Effective mass along ∇y from the ground state's density, in a monoclinic lattice with space group Pm

In the infinite continuum, H = −∇² + (∇²√ρ)/√ρ has ground state √ρ, where

ρ = 1 + 0.15 C₁ + 0.35 C₂ + 0.25 C₃ − 0.35 C₄
C₁ = cos x
C₂ = sin x
C₃ = cos z
C₄ = cos x cos y

The coordinates are the phases of the reciprocal basis vectors, in which ∇² = ∂x² + 0.5∂x∂z + 1.25∂y² + 1.5∂z². For small k along ∇y the lowest band is φ|k|². Bound φ = m/m*, which is also a mean-field condensate's superfluid fraction at this density.

Bounds are rounded outwards (lower ones down, upper ones up). Percentages come from the printed numbers.

For periodic u, the state √ρ exp(iκ(y + u)) has energy κ²J, where J = ⟨ρ|∇(y + u)|²⟩ is a mean over the cell. The best u is exact to order κ², so φ = min J/1.25. Subdividing the cell proves 0.13 ≤ ρ ≤ 1.87, so φ ≥ 0.13. By Cauchy–Schwarz, any conserved current also gives a lower bound. A uniform one gives φ ≥ 1/⟨1/ρ⟩ ≥ 0.82, and straight streamlines (Leggett) the mean of each line's harmonic mean, φ ≥ 0.96. At fixed y, ρ averages to 1, so no u(y) improves on φ ≤ 1.

Any u has a residual r = ∇·ρ∇(y + u), and correcting it would lower J by exactly ⟨r (−∇·ρ∇)⁻¹ r⟩. Replacing ρ there by its extremes puts the minimum between J − R/0.13 and J − R/1.87, where R = ⟨r (−∇²)⁻¹ r⟩. These eight waves are needed, with −∇²f = tf:

wave | t | mean square
f₁ = cos x sin y | 2.25 | 1/4
f₂ = sin y | 1.25 | 1/2
f₃ = cos(x − z) sin y | 3.25 | 1/4
f₄ = cos(x + z) sin y | 4.25 | 1/4
f₅ = sin 2y | 5 | 1/2
f₆ = sin 2x sin y | 5.25 | 1/4
f₇ = cos 2x sin y | 5.25 | 1/4
f₈ = cos 2x sin 2y | 9 | 1/4

∇y·∇C₁ = 0, ∇y·∇C₂ = 0, ∇y·∇C₃ = 0 and ∇y·∇C₄ = −1.25 f₁. So u = 0 has r = 0.4375 f₁ and R = 0.4375²×(1/4)/2.25 ≈ 0.02127, giving 0.869 ≤ φ ≤ 0.991, which gains nothing from below. Next vary u in f₁.

−∇·(C₁∇f₁) = (5/8) f₂ + (13/8) f₇
−∇·(C₂∇f₁) = (13/8) f₆
−∇·(C₃∇f₁) = f₃ + (5/4) f₄
−∇·(C₄∇f₁) = (5/8) f₅ + (9/8) f₈

With coefficient c₁, J = 1.25 − 0.21875 c₁ + 0.5625 c₁². Near its minimum, u = 0.19 f₁ has J ≈ 1.22874 and
r = 0.01 f₁ − 0.0178125 f₂ − 0.0475 f₃ − 0.059375 f₄ + 0.0415625 f₅ − 0.1080625 f₆ − 0.0463125 f₇ + 0.0748125 f₈.
Then R ≈ 0.001505 (its largest parts being 37% from f₆, 14% from f₄ and 12% from f₃), so 0.9737 ≤ φ ≤ 0.9824. The best u has the symmetry of ∇y·∇ρ, and all such waves up to a cutoff give:

symmetrized waves in u | J/1.25 ≤ | φ ≥ | φ ≤ | width/(1 − φ) | time
3 with t ≤ 2.25 | 0.9829 | 0.9739 | 0.9823 | 45% | 7 ms
7 with t ≤ 3.25 | 0.9828 | 0.9747 | 0.9822 | 40% | 0.9 ms
16 with t ≤ 6 | 0.9818 | 0.9799 | 0.9816 | 9.1% | 0.7 ms
36 with t ≤ 9.5 | 0.98149 | 0.98096 | 0.98146 | 2.7% | 16 ms
81 with t ≤ 16.75 | 0.981406 | 0.981322 | 0.981400 | 0.42% | 2 ms
180 with t ≤ 26.5 | 0.981392 | 0.981379 | 0.981391 | 0.064% | 55 ms
403 with t ≤ 44 | 0.98138872 | 0.98138786 | 0.98138866 | 0.0043% | 31 ms

So 1.01896429 ≤ m*/m ≤ 1.01896513. Second order in ρ − 1 gives 1 − 0.02127/1.25, which is provably too high, by about 8.6% of 1 − φ. Along ∇x, φ lies in [0.9043, 0.9044], so that direction is heavier. Along ∇z, φ lies in [0.9618, 0.9619], so that direction is heavier.

Changing the modulation gives:

ρ | second order | certified φ
1 + 0.075 C₁ + 0.175 C₂ + 0.125 C₃ − 0.175 C₄ | 0.9957 | [0.9956, 0.9957]
1 + 0.35 C₂ + 0.25 C₃ − 0.35 C₄ | 0.9830 | [0.9817, 0.9818]
1 + 0.15 C₁ + 0.25 C₃ − 0.35 C₄ | 0.9830 | [0.9820, 0.9821]
1 + 0.15 C₁ + 0.35 C₂ − 0.35 C₄ | 0.9830 | [0.9819, 0.9820]
1 + 0.15 C₁ + 0.35 C₂ + 0.25 C₃ | 1 | 1